Delsarte–Yudin bounds for 89 axes on ℝP³ with the frame potential (1 − r²)⁸

N = 89 undirected axes in ℝ⁴ act as classical particles. Two at an angle θ have the distance r = sin θ. (As unit quaternions they are orientations of a rigid body, and θ is half the rotation angle.) The energy E sums (1 − r²)⁸ over all 3916 pairs, and E₀ is its minimum.

Bounds are rounded outwards (lower ones down, upper ones up). Gaps come from the printed bounds, and shares of the gap are rounded so that they add up.

With t = cos²θ, a pair has f(t) = t⁸. The zonal polynomials of ℝP³ are P₁ = (4t − 1)/3, P₂ = (16t² − 12t + 1)/5, P₃ = (64t³ − 80t² + 24t − 1)/7, P₄ = (256t⁴ − 448t³ + 240t² − 40t + 1)/9, P₅ = (1024t⁵ − 2304t⁴ + 1792t³ − 560t² + 60t − 1)/11, P₆ = (4096t⁶ − 11264t⁵ + 11520t⁴ − 5376t³ + 1120t² − 84t + 1)/13, … By the addition theorem, each structure factor S_k = 1 + (2/89) Σ_pairs P_k(t) is a sum of squares. For h = Σ c_k P_k,
E = 3960.5 c₀ − 44.5 h(1) + Σ_pairs (f − h) + 44.5 Σ_(k≥1) c_k S_k,
so E₀ ≥ 3960.5 c₀ − 44.5 h(1) if h ≤ f and c₁, c₂, … ≥ 0.

Where should h touch f? The uniform moments are ⟨t^j⟩ = 1/4, 1/8, 5/64, 7/128, 21/512, 33/1024, 429/16384, … If S₁ to S_m vanished, a particle's 88 partners would have Σ t^j = 89⟨t^j⟩ − 1 = 85/4, 81/8, 381/64, 495/128, 1357/512, 1913/1024, 21797/16384, … up to j = m. Rule m, the Gauss or Radau quadrature for these sums, puts w partners at each root t of a polynomial. As f's derivatives are nonnegative, its Hermite interpolant there is an h ≤ f. Each has c_k ≥ 0, and proves E₀ ≥ 44.5 Σ w f. The last column is the rule's own 1 + Σ w P_(m+1)(t), which no real configuration can make negative. All entries are calculated from the unrounded t and w.
m | polynomial | t (w) | f(t) | lower bound | S_(m+1)
1 | 352t − 85 | 0.241 (88) | 1.156×10⁻⁵ | 0.04 | −16
2 | t(170t − 81) | 0 (43.4), 0.476 (44.6) | 0, 0.002656 | 5.2 | −10
3 | 1264t² − 888t + 69 | 0.089 (62.42), 0.614 (25.58) | 3.926×10⁻⁹, 0.02008 | 22.8 | −6.8
4 | t(368t² − 336t + 57) | 0 (28.11), 0.225 (43.12), 0.688 (16.78) | 0, 6.610×10⁻⁶, 0.05012 | 37.43 | −3.9
5 | 3456t³ − 3760t² + 960t − 33 | 0.041 (44.09), 0.326 (30.9), 0.721 (13.01) | 7.362×10⁻¹², 0.0001284, 0.07313 | 42.498 | −0.63
6 | t(528t³ − 600t² + 170t − 9) | 0 (12.36), 0.069 (34.67), 0.343 (28.36), 0.724 (12.61) | 0, 4.851×10⁻¹⁰, 0.0001938, 0.07580 | 42.777 | 5.6
At m = 7, 1280t⁴ + 1792t³ − 3120t² + 880t − 31 has a root outside (0, 1). Rule 6 has S₈ = 0.62, S₉ = −2.8, S₁₀ = 3.3, S₁₁ = −0.52, S₁₂ = 2.4.

For an explicit h of degree 5, round the nodes to 0.05, 0.05, 0.35, 0.35, 0.7, 0.7 (doubled where h is tangent). Calculated unrounded and shown to 5 decimals (or to one digit where that would give 0), f's divided differences are
order 0: 4×10⁻¹¹, 4×10⁻¹¹, 0.00023, 0.00023, 0.05765, 0.05765
order 1: 6×10⁻⁹, 0.00075, 0.00515, 0.16407, 0.65883
order 2: 0.0025, 0.01466, 0.45405, 1.41363
order 3: 0.04051, 0.67599, 2.74164
order 4: 0.97767, 3.17792
order 5: 3.385
h = 4×10⁻¹¹ + (6×10⁻⁹)(t − 0.05) + 0.0025(t − 0.05)² + 0.04051(t − 0.05)²(t − 0.35) + 0.97767(t − 0.05)²(t − 0.35)² + 3.385(t − 0.05)²(t − 0.35)²(t − 0.7)
= −0.00046 + 0.02179t − 0.33452t² + 1.81405t³ − 4.09983t⁴ + 3.385t⁵
= 0.01953 + 0.14075 P₁ + 0.2422 P₂ + 0.22357 P₃ + 0.12362 P₄ + 0.03636 P₅.
Here f − h = (t − 0.05)²(t − 0.35)²(t − 0.7)² f⁽⁶⁾(ξ)/720 ≥ 0, h(1) = 0.78603 and E₀ ≥ 42.3.

Rule 6 violates S₉ ≥ 0. Linear programs go further, with h ≤ f proved in interval arithmetic.
degree | k > 6 held at S_k ≈ 0 | nearest shells t (w) with w ≥ 0.01, uncertified | lower bound | next S_k ≤ −0.002 (k ≤ 22) | seconds
9 | 8, 9 | 0.151 (16.18), 0.363 (24.48), 0.727 (12.32) | 42.907 | S₁₀ = −1.2 | 0.07
10 | 8, 9, 10 | 0.226 (14.96), 0.385 (19.34), 0.728 (12.12) | 42.975 | S₁₃ = −0.93 | 0.07
13 | 8, 9, 10, 13 | 0.235 (14.93), 0.387 (18.63), 0.728 (12.11) | 42.978 | S₁₆ = −0.89 | 0.08
16 | 8, 9, 10, 13, 16 | 0.238 (14.78), 0.388 (18.41), 0.728 (12.11) | 42.979 | – | 0.08

The best of 1000 numerical descents has, numerically, 47 kinds of site, with t from 0 to 0.795. Its verified energy gives 42.979 ≤ E₀ ≤ 43.414. Random positions average 85.45, so the correlation energy (the amount that the upper bound saves) is 42.04. Relative to the correlation energy, the gap is 103% at degree 1, 91% at 2, 49% at 3, 14% at 4, 2.2% at 5, 1.5% at 6, 1.2% at 9, 1.0% at 10, 1.0% at 13 and 1.0% at 16.

Of the remaining gap of 0.435, Σ (f − h) supplies 47.7% (all shares are uncertified, and from unrounded values). Here the trial's pairs are assigned to the relaxed optimum's nearest shell in t:
r | partners, relaxed | partners, trial | share of gap
0.521 | 12.1 | 12.38 | 43.6%
0.782 | 18.4 | 17.89 | 3.7%
0.873 | 14.8 | 15.44 | 0.3%
0.964 | 15.7 | 14.88 | 0.1%
0.983 | 20.5 | 16.58 | under 0.1%
1.000 | 6.55 | 10.83 | under 0.1%
The S_k supply 52.3%, with 7.2% from those that the next table leaves out. Forbidding P_k at degree 16 adds the last column to the relative gap. A 0 means zero within the solvers' tolerance.
k | c_k | relaxed S_k | trial S_k | share of gap | loss
1 | 0.141 | 0 | 0.00011 | 0.2% | 102%
2 | 0.243 | 0 | 0.0014 | 3.6% | 100%
4 | 0.123 | 0 | 0.0031 | 3.9% | 44%
5 | 0.0348 | 0 | 0.025 | 9.0% | 12%
6 | 0 | 0.33 | 0.81 | 0% | 0
7 | 0 | 5.0 | 4.0 | 0% | 0
8 | 0.00537 | 0 | 0.33 | 18.0% | 0.41%
9 | 0.00490 | 0 | 0.21 | 10.4% | 0.46%

No slack term can exceed the gap, so a ground state has S₁ ≤ 0.435/(44.5c₁) ≤ 0.070.